Classical Heisenberg spins on the bcc lattice, with J₁ and J₂

The infinite bcc lattice consists of the integer points (x, y, z) with all three coordinates even or all odd, with metric R² = x² + y² + z². Each site has a classical unit vector S in three dimensions, and H = Σ J Sᵢ·Sⱼ, counting each pair once, with couplings labelled by symmetry class.

class | R² | example | pairs per site
1 | 3 | (0,0,0) to (1,1,1) | 4
2 | 4 | (0,0,0) to (2,0,0) | 3

Bound the ground-state energy per site, E₀, for (J₁, J₂) = (3, 2), (−1, 1), (−8, 5) and (20, 13).

The Luttinger–Tisza method relaxes |S| = 1 on every site to ⟨|S|²⟩ = 1 on average. The energy is then a quadratic form in Fourier modes, so E₀ ≥ min λ(k), where λ is Λ = ½ Σ J e^(ik·r), summed over the separations r. Here k·r = ux + vy + wz.
Λ = 4J₁ cos u cos v cos w + J₂(cos 2u + cos 2v + cos 2w)

Symmetric points of the zone give:
k₁ = (0°, 0°, 0°): 4J₁ + 3J₂
k₂ = (180°, 0°, 0°): 3J₂ − 4J₁
k₃ = (90°, 90°, 0°): −J₂
k₄ = (90°, 90°, 90°): −3J₂

For (3, 2), in terms of each class's mean C = ⟨Sᵢ·Sⱼ⟩, the energy per site is E = 12C₁ + 6C₂ ≥ −18. A squared sum of the spins a, b, c, … of a cluster is never negative, and averaging it over the cluster's symmetry images constrains these means. Brackets give the classes of its pairs.
On the tetrahedron a (0,0,0), b (2,0,0), c (1,−1,1), d (1,1,1) [ac, ad, bc, bd in class 1; ab, cd in 2], ⟨|a + b + c + d|²⟩ = 4 + 8C₁ + 4C₂, so L₁ = 1 + 2C₁ + C₂ ≥ 0. So E + 6 = 6L₁ ≥ 0.
In floating point, λ = 18, −6, −2, −6 at the symmetric points. The least found is −6, at k₂ and k₄.
Coplanar spins at azimuth k·r on the site at r, with k = (90°, 90°, 90°), all at polar angle 90° (as whenever none is given), have C = (0, −1) and E = −6. So E₀ = −6. Relative to the size of the upper bound, the gaps were 200% (bonds) and 0 (squares). The lower bound used only ⟨|S|²⟩ = 1, so it holds for every mode. The uniform mode has eigenvalue 18, so at magnetization M, E ≥ −6 + 24M², and a field h ≥ 48, which adds −hM, saturates the spins.

For (−1, 1), E = −4C₁ + 3C₂ ≥ −7.
On the sites of L₁, ⟨|c + d − a − b|²⟩ = 4 − 8C₁ + 4C₂, so L₂ = 1 − 2C₁ + C₂ ≥ 0. So E + 3 = 2L₂ + (1 + C₂) ≥ 0.
Here λ = −1, 7, −1, −3 at the symmetric points. The least found is −3, at k₄.
Coplanar spins with k = (90°, 90°, 90°) have C = (0, −1) and E = −3. So E₀ = −3. The gaps were 133% (bonds) and 0 (squares).

For (−8, 5), E = −32C₁ + 15C₂ ≥ −47. Better, E + 17 = 15L₂ + 2(1 − C₁) ≥ 0.
Here λ = −17, 47, −5, −15 at the symmetric points. The least found is −17, at k₁.
Collinear spins with k = (0°, 0°, 0°) have C = (1, 1) and E = −17. So E₀ = −17. The gaps were 176% (bonds) and 0 (squares).

For (20, 13), E = 80C₁ + 39C₂ ≥ −119. Better, E + 41 = 39L₁ + 2(1 + C₁) ≥ 0.
Here λ = 119, −41, −13, −39 at the symmetric points. The least found is −41, at k₂.
Collinear spins with k = (180°, 0°, 0°) have C = (−1, 1) and E = −41. So E₀ = −41. The gaps were 190% (bonds) and 0 (squares).